The order of the low levels of He₂H³⁺ (isosceles triangle with apex angle 150°, R = 1.25 bohr)

Two electrons move in the continuum around fixed nuclei: He(1) and H are each a distance R from He(2), at an angle of 150°, where R = 1.25. In atomic units Ĥ = h₁ + h₂ + 1/r₁₂, with h = −∇²/2 − 2/r_He(1) − 2/r_He(2) − 1/r_H. Energies omit the nuclear repulsion, 2/1.25 + 4/1.25 + 2/2.415 ≈ 5.628. The point group is Cs, with He(1) at (0.97, 0, 0), He(2) at (−0.27, −0.16, 0) and H at (−1.42, 0.32, 0). Levels are numbered 1¹A′, 2¹A′, … in each sector. How much of their order can be proved?

Bounds are rounded outwards (lower ones down, upper ones up). Gaps come from the printed numbers.

The states of h below −0.59 are counted by the eigenvalues above 1 of its Birman–Schwinger kernel. Expanding that in 1950 Sturmians, with a bound on the rest, shows that eigenvalue number 31 is at most 0.968, so there are only 30: 20×a′ + 10×a″. Gaussian orbitals |i⟩ approximate those, and 5×a′ + 2×a″ more allow for correlation. Bounds on their residuals prove h ≥ Σ eᵢ|i⟩⟨i| − 0.59(1 − P), where P projects on all 37. These are the main ones used below, with their radius about the centre of charge, their mean inverse distance from each kind of centre (which shows where they sit) and their e:

orbital | √⟨r²⟩ | ⟨1/r_He(1)⟩ | ⟨1/r_He(2)⟩ | ⟨1/r_H⟩ | e
1a′ | 0.885 | 1.28 | 1.74 | 0.66 | −4.596
2a′ | 1.21 | 1.61 | 1.21 | 0.69 | −3.427
3a′ | 1.66 | 0.61 | 0.88 | 0.97 | −2.263
1a″ | 1.62 | 0.69 | 0.78 | 0.53 | −2.126
4a′ | 1.8 | 0.63 | 0.80 | 0.74 | −2.007
5a′ | 2.2 | 0.65 | 0.54 | 0.52 | −1.609

Without repulsion a configuration has its bare energy, the sum of its e. A state with an electron outside P is only known to lie above −4.596 − 0.59 = −5.186, a ceiling on every bound from these orbitals. Bazley's projection restores part of the repulsion: by Cauchy–Schwarz, 1/r₁₂ is at least the operator that is (Q r₁₂ Q)⁻¹ on a set Q of configurations and 0 elsewhere, so that replacement lowers every level. Here Q holds all 1369 products, and the true Ĥ in the same space gives upper bounds (32 s). Each gap is relative to the level's distance below the one-electron ion at −4.592.

level | leading configuration (uncertified) | its bare energy | lower | upper | gap
1¹A′ | (1a′)² 96% | −4.596 − 4.596 = −9.192 | −8.166 | −8.102 | 1.8%
1³A′ | 1a′ 2a′ 99% | −4.596 − 3.427 = −8.023 | −7.351 | −7.328 | 0.84%
2¹A′ | 1a′ 2a′ 92% | −4.596 − 3.427 = −8.023 | −6.951 | −6.852 | 4.4%
2³A′ | 1a′ 3a′ 96% | −4.596 − 2.263 = −6.859 | −6.274 | −6.253 | 1.3%
3¹A′ | 1a′ 3a′ 80% | −4.596 − 2.263 = −6.859 | −6.184 | −6.125 | 3.8%
1³A″ | 1a′ 1a″ 97% | −4.596 − 2.126 = −6.722 | −6.116 | −6.097 | 1.3%
3³A′ | 1a′ 4a′ 95% | −4.596 − 2.007 = −6.603 | −6.038 | −6.020 | 1.3%
1¹A″ | 1a′ 1a″ 93% | −4.596 − 2.126 = −6.722 | −6.033 | −5.995 | 2.7%
4¹A′ | (2a′)² 42% | −3.427 − 3.427 = −6.854 | −6.021 | −5.965 | 4.1%
5¹A′ | 1a′ 4a′ 50% | −4.596 − 2.007 = −6.603 | −5.930 | −5.875 | 4.3%
4³A′ | 1a′ 5a′ 94% | −4.596 − 1.609 = −6.205 | −5.730 | −5.710 | 1.8%

The same calculation puts every other level at −5.690 or above, so exactly 6·1 + 5·3 = 21 states lie lower, counting each level's spin and spatial degeneracy. The proved order is 1¹A′ < 1³A′ < 2¹A′ < 2³A′ < 3¹A′ < 1³A″ < {3³A′, 1¹A″, 4¹A′} < 5¹A′ < 4³A′, with overlapping enclosures in braces.

Separate Temple–Lehmann bounds with correlated Gaussians narrow 1¹A′ to [−8.1084485, −8.1083968], 1³A′ to [−7.3303424, −7.3302810] and 1³A″ to [−6.100638, −6.100042].

Where one configuration makes up at least half of both a triplet and a singlet of the same symmetry, the best of these enclosures test Hund's rule. The means are those of the pure configuration in each spin:

configuration | levels | ⟨r₁₂⟩ | ⟨1/r₁₂⟩ | singlet − triplet | lower level
1a′ 2a′ | 1³A′, 2¹A′ | 1.62, 1.05 | 0.705, 1.30 | [0.3792810, 0.4783424] | triplet
1a′ 3a′ | 2³A′, 3¹A′ | 1.86, 1.70 | 0.631, 0.810 | [0.069, 0.149] | triplet
1a′ 1a″ | 1³A″, 1¹A″ | 1.79, 1.60 | 0.652, 0.809 | [0.067042, 0.105638] | triplet
1a′ 4a′ | 3³A′, 5¹A′ | 1.95, 1.83 | 0.606, 0.759 | [0.090, 0.163] | triplet